Confinement by zero-point motion across flat valleys

(a) A particle in four dimensions has H = −∇² + V with V = 2x²y² + 2x²z² + y²z²/2 + 8z²u² (ħ²/2m = 1). E₀ is its lowest energy. V vanishes along every axis. Show that the spectrum is discrete all the same, and enclose E₀.
(b) As in (a), with V = 2x²y² + 8x²z² + y²z²/2 + 8z²u².

Bounds are rounded outwards (lower ones down, upper ones up), and the constant 1.018 is rounded down. Percentage gaps come from the rounded numbers as printed.

(a) Split each term 2kx²y² of V into equal halves. One borrows a share s of y's kinetic energy, with −s∂²/∂y² + kx²y² ≥ √(sk)|x|, and the other borrows likewise from x. What is left separates, and −μ∂²/∂x² + g|x| ≥ 1.018(μg²)^(1/3) by the first zero of Ai′. That operator has a discrete spectrum, so H has too.

Let x lend 1/4, y lend 1/4, z lend 1/9 and u lend 25/36 to each term that contains it. Then
  x: μ = 1 − 2(1/4) = 1/2, g = √((1/4)·1) + √((1/9)·1) = 1/2 + 1/3 = 5/6, μg² = 25/72
  y: μ = 1 − 2(1/4) = 1/2, g = √((1/4)·1) + √((1/9)·(1/4)) = 1/2 + 1/6 = 2/3, μg² = 2/9
  z: μ = 1 − 3(1/9) = 2/3, g = √((1/4)·1) + √((1/4)·(1/4)) + √((25/36)·4) = 1/2 + 1/4 + 5/3 = 29/12, μg² = 841/216
  u: μ = 1 − (25/36) = 11/36, g = √((1/9)·4) = 2/3, μg² = 11/81
so E₀ ≥ 1.018[(25/72)^(1/3) + (2/9)^(1/3) + (841/216)^(1/3) + (11/81)^(1/3)] > 3.45.

Upper bound. Let ψ² be Gaussian with variances (α, β, δ, ε) and mean 0, so that its kinetic energy is 1/(4α) + 1/(4β) + 1/(4δ) + 1/(4ε). Here ⟨V⟩ = 2αβ + 2αδ + βδ/2 + 8δε. With α = 2/5, β = 3/5, δ = 1/5 and ε = 2/5, E₀ ≤ (5/8 + 5/12 + 5/4 + 5/8) + (12/25 + 4/25 + 3/50 + 16/25) = 1277/300 < 4.26.

So 3.45 ≤ E₀ ≤ 4.26, a gap of 19% of the upper bound.

(b) Let x lend 9/25, y lend 4/25, z lend 4/25 and u lend 16/25 to each term that contains it. Then
  x: μ = 1 − 2(9/25) = 7/25, g = √((4/25)·1) + √((4/25)·4) = 2/5 + 4/5 = 6/5, μg² = 252/625
  y: μ = 1 − 2(4/25) = 17/25, g = √((9/25)·1) + √((4/25)·(1/4)) = 3/5 + 1/5 = 4/5, μg² = 272/625
  z: μ = 1 − 3(4/25) = 13/25, g = √((9/25)·4) + √((4/25)·(1/4)) + √((16/25)·4) = 6/5 + 1/5 + 8/5 = 3, μg² = 117/25
  u: μ = 1 − (16/25) = 9/25, g = √((4/25)·4) = 4/5, μg² = 144/625
so E₀ ≥ 1.018[(252/625)^(1/3) + (272/625)^(1/3) + (117/25)^(1/3) + (144/625)^(1/3)] > 3.85.

Upper bound. Here ⟨V⟩ = 2αβ + 8αδ + βδ/2 + 8δε. With α = 3/10, β = 3/5, δ = 1/5 and ε = 2/5, E₀ ≤ (5/6 + 5/12 + 5/4 + 5/8) + (9/25 + 12/25 + 3/50 + 16/25) = 933/200 < 4.67.

So 3.85 ≤ E₀ ≤ 4.67, a gap of 18% of the upper bound.